Stark shift of 1-vinylpyrrole at 10 kV/cm

Treat 1-vinylpyrrole (SMILES C=Cn1cccc1), with the dihedral C–N–C–C near 0°, as a rigid rotor with principal axes a, b and c, ignoring nuclear spin and any torsion or inversion (whose tunnelling can average away a component of a real dipole). Its calculated dipole (B3LYP/def2-SVPD) is 0.83 D along the a axis and 0.38 D along the b axis. With no angular momentum about the field, a state is a function of the field's direction n = (x, y, z) in the frame (a, b, c). In GHz, with its rounded rotational constants, a coupling of 0.5034 per D·kV/cm and L = −i n×∇ on the unit sphere,

H = 7.83 L_x² + 2.08 L_y² + 1.64 L_z² − 4.18x − 1.91y.

Bound its lowest eigenvalue E, and how well 10 kV/cm orients the dipole. All claims are about this model, not about experiment.

Bounds, including derived ones and any figure marked "at least", are rounded outwards (lower ones down, upper ones up), and the field term's minimum is rounded down. Gaps and percentages come from the printed bounds.

The field term alone gives E ≥ −4.59571. To use the kinetic energy, take Barta's bound E ≥ min Hψ/ψ with ψ = exp(k·n). The linear part of this local energy is (3.72k_x − 4.18)x + (9.47k_y − 1.91)y, when k_z = 0, and the rest is −7.83(n×k)_x² − 2.08(n×k)_y² − 1.64(n×k)_z². Cancelling the linear part, with k ≈ (1.12, 0.202, 0), proves E ≥ −2.95. The better choice k = (0.73, 0.16, 0) has

Hψ/ψ ≈ −1.4644x − 0.3948y − 0.042x² + 0.3831xy − 0.874y² − 1.3089z².

Add 1.309(x² + y² + z² − 1), which is zero, and complete the squares:

1.267(x + 0.1512y − 0.5779)² + 0.4061(y − 0.2135)² + 0.00012z² − 1.7506.

Done in exact fractions, this gives E ≥ −1.751.

From above, k = (0.9, 0.18, 0) has |⟨n⟩| = coth 2|k| − 1/(2|k|) = 0.507449, with |k| = 0.917824, and energy (0.507449/0.917824)(1.86·0.9² + 4.735·0.18² − 4.18·0.9 − 1.91·0.18). Hence E ≤ −1.352.

For a convergent ladder, keep the spherical harmonics up to J, and within the rest replace the field term by its minimum, about −4.59571. That lowers H and leaves only shell J + 1 coupled; higher shells lie above 1.64(J + 2)(J + 3) − 4.59571. At J = 0 the coupled levels solve E = −4.18²/[3(−0.876 − E)] − 1.91²/[3(4.874 − E)], the rest of shell 1 lies at 5.314, and the bound is the least of all these.

J | lower | Ritz (upper) | gap/|E| | time
0 | −3.0 | 0 | 220% | 5 ms
1 | −1.42 | −1.27 | 11% | 5 ms
2 | −1.3641 | −1.3623 | 0.13% | 6 ms
3 | −1.3637523 | −1.3637442 | 0.00059% | 6 ms
4 | −1.3637515 | −1.3637513 | 1.5×10⁻⁵% | 6 ms

So the exponentials miss E by 28% from below and 0.86% from above, and the ladder passes them at J = 1 and J = 2. Second-order perturbation theory, −(4.18²/3.72 + 1.91²/9.47)/3 = −1.694, is too low by at least 0.33. Harmonic libration about the field, with quanta 3.883 and 5.315, gives half their sum less 4.59571, or 0.003, too high by at least 1.3. Taken alone, the dipole along a gives [−1.2651, −1.2650] and the dipole along b gives [−0.12730, −0.12729]; their sum is too low by at least 0.028.

E is concave in the field, and its slope against the relative field is −√(4.18² + 1.91²)⟨cos⟩, for the angle between dipole and field. At 9.9 and 10.1 kV/cm it is at least −1.34081 and −1.38682, against at most −1.36375 midway. So (−1.34081 + 1.36375)/0.01 ≤ √(4.18² + 1.91²)⟨cos⟩ ≤ (−1.36375 + 1.38682)/0.01, and for 1-vinylpyrrole ⟨cos⟩ lies in [0.4991, 0.5020]. The last Ritz state has ⟨n⟩ = (0.503, 0.103, 0), uncertified, for a dipole along (0.91, 0.416, 0). The next eigenvalue of this H, 3.72 above E without a field, lies in [4.242921, 4.242922] by the last row's matrices, which is 5.60667 to 5.60668 above it.

Gaps and ratios use the printed bounds unless stated. Intermediate decimals and uncertified values are each rounded from full precision. The comparisons with E use the table's best bounds, which are tighter than the worked exponentials'.